Bound states of a network with seven attractive vertices and one lead

The wires are AB, CE, DE, DG, EF, FI, GH, HI of length 1; AC, BI, CD, DH of length 2. A half-infinite lead starts at B. A continuous ψ has the energy ∫ψ′² + Σαψ(vertex)², with α = −2 at A, B, D, F, G, H and I; α = 0 at C and E. Count the levels λ = −κ² below the continuum, and bound them.

Bounds on λ and κ are rounded outwards (lower ones down, upper ones up), and for the supersolution κ coth κℓ is rounded down and κ/sinh κℓ up. Percentages and factors come from the printed bounds, and are rounded up.

For given vertex values, named after the vertices, the least energy is approached with ψ linear on the wires and nearly constant on the leads:

−A²/2 − B²/2 + 2C² + D² + 3E² + H²/2 + I²/2 − 2AB − AC − BI − CD − 2CE − 2DE − 2DG − DH − 2EF − 2FI − 2GH − 2HI
= −(1/2)(A + 2B + C)² + (3/2)(B + 2C/3 − I/3)² + (11/6)(C − 3D/11 − 6E/11 + 2I/11)² + (27/11)(E − 14D/27 − 11F/27 + 2I/27)² − (11/27)(F + 14D/11 + 25I/11)² + (26/11)(I + 15D/26 − 11H/26)² + (1/13)(D − 13G + H)² − 13G².

With three negative squares, there are exactly three negative levels. Only eight squares appear, so there is also a bounded solution at exactly zero energy.

Cutting every wire at its midpoint lowers all levels, and forcing ψ = 0 at a vertex's neighbours raises the lowest. Either way, each attractive vertex is left at the centre of a star, whose κ solves one equation.

vertex | cut star | pinned star
A | κ[tanh(κ/2) + tanh(κ)] = 2, κ ≤ 1.362 | κ[coth(κ) + coth(2κ)] = 2, κ ≥ 0.742
B | κ[1 + tanh(κ/2) + tanh(κ)] = 2, κ ≤ 0.926 | κ[1 + coth(κ) + coth(2κ)] = 2, κ ≥ 0.368
D | κ[2 tanh(κ/2) + 2 tanh(κ)] = 2, κ ≤ 0.888 | unbound: Σ1/ℓ = 3 ≥ 2
F, G | κ[2 tanh(κ/2)] = 2, κ ≤ 1.544 | unbound: Σ1/ℓ = 2 ≥ 2
H, I | κ[2 tanh(κ/2) + tanh(κ)] = 2, κ ≤ 1.107 | unbound: Σ1/ℓ = 5/2 ≥ 2

So −2.39 ≤ λ₁ ≤ −0.550.

For given vertex values, the least energy plus κ²∫ψ² is a quadratic form. Its matrix Q has the diagonal α + κ×(leads) + Σκ coth κℓ and the off-diagonals −κ/sinh κℓ. At κ = 1.18, (κ coth κℓ, κ/sinh κℓ) is (1.426, 0.801) for ℓ = 1; (1.201, 0.225) for ℓ = 2. Rounded down and applied to (16, 11, 5, 18, 12, 41, 50, 34, 31), Q gives

A: 0.627×16 − 0.801×11 − 0.225×5 = 0.096
B: 1.807×11 − 0.801×16 − 0.225×31 = 0.086
C: 3.828×5 − 0.225×(16 + 18) − 0.801×12 = 1.878
D: 3.254×18 − 0.225×(5 + 34) − 0.801×(12 + 50) = 0.135
E: 4.278×12 − 0.801×(5 + 18 + 41) = 0.072
F: 0.852×41 − 0.801×(12 + 31) = 0.489
G: 0.852×50 − 0.801×(18 + 34) = 0.948
H: 2.053×34 − 0.225×18 − 0.801×(50 + 31) = 0.871
I: 2.053×31 − 0.225×11 − 0.801×(41 + 34) = 1.093

Such a positive vector with no negative row (a supersolution) makes Q positive semidefinite, so λ₁ ≥ −1.3924. In general Q has one negative pivot for each level below −κ². Take the pivots from A to I.

At κ = 1.171 they are 0.613, 0.731, 3.60, 3.21, 3.85, 0.673, 0.624, 0.819, 0.0018, and at 1.17 the negative one is I's −0.015, so −1.3713 ≤ λ₁ ≤ −1.3689.
At κ = 1.075 they are 0.463, 0.048, −0.864, 3.00, 4.76, 0.572, 0.480, 0.101, 4.57, and at 1.074 the negative ones are C's −1.8 and I's −1.5, so −1.1557 ≤ λ₂ ≤ −1.1534.
At κ = 0.92 they are 0.235, −2.08, 3.42, 2.44, 3.21, 0.298, 0.160, −4.80, 0.013, and at 0.919 the negative ones are B's −2.1, H's −4.9 and I's −0.0023, so −0.8464 ≤ λ₃ ≤ −0.8445.

Against those upper bounds, κ² of the deepest cut stars overstates the binding energies by at most 75%, a factor of 2.1 and a factor of 2.2, and the supersolution, with κ set just above the numerical ground state's, overstates the first by at most 1.8%.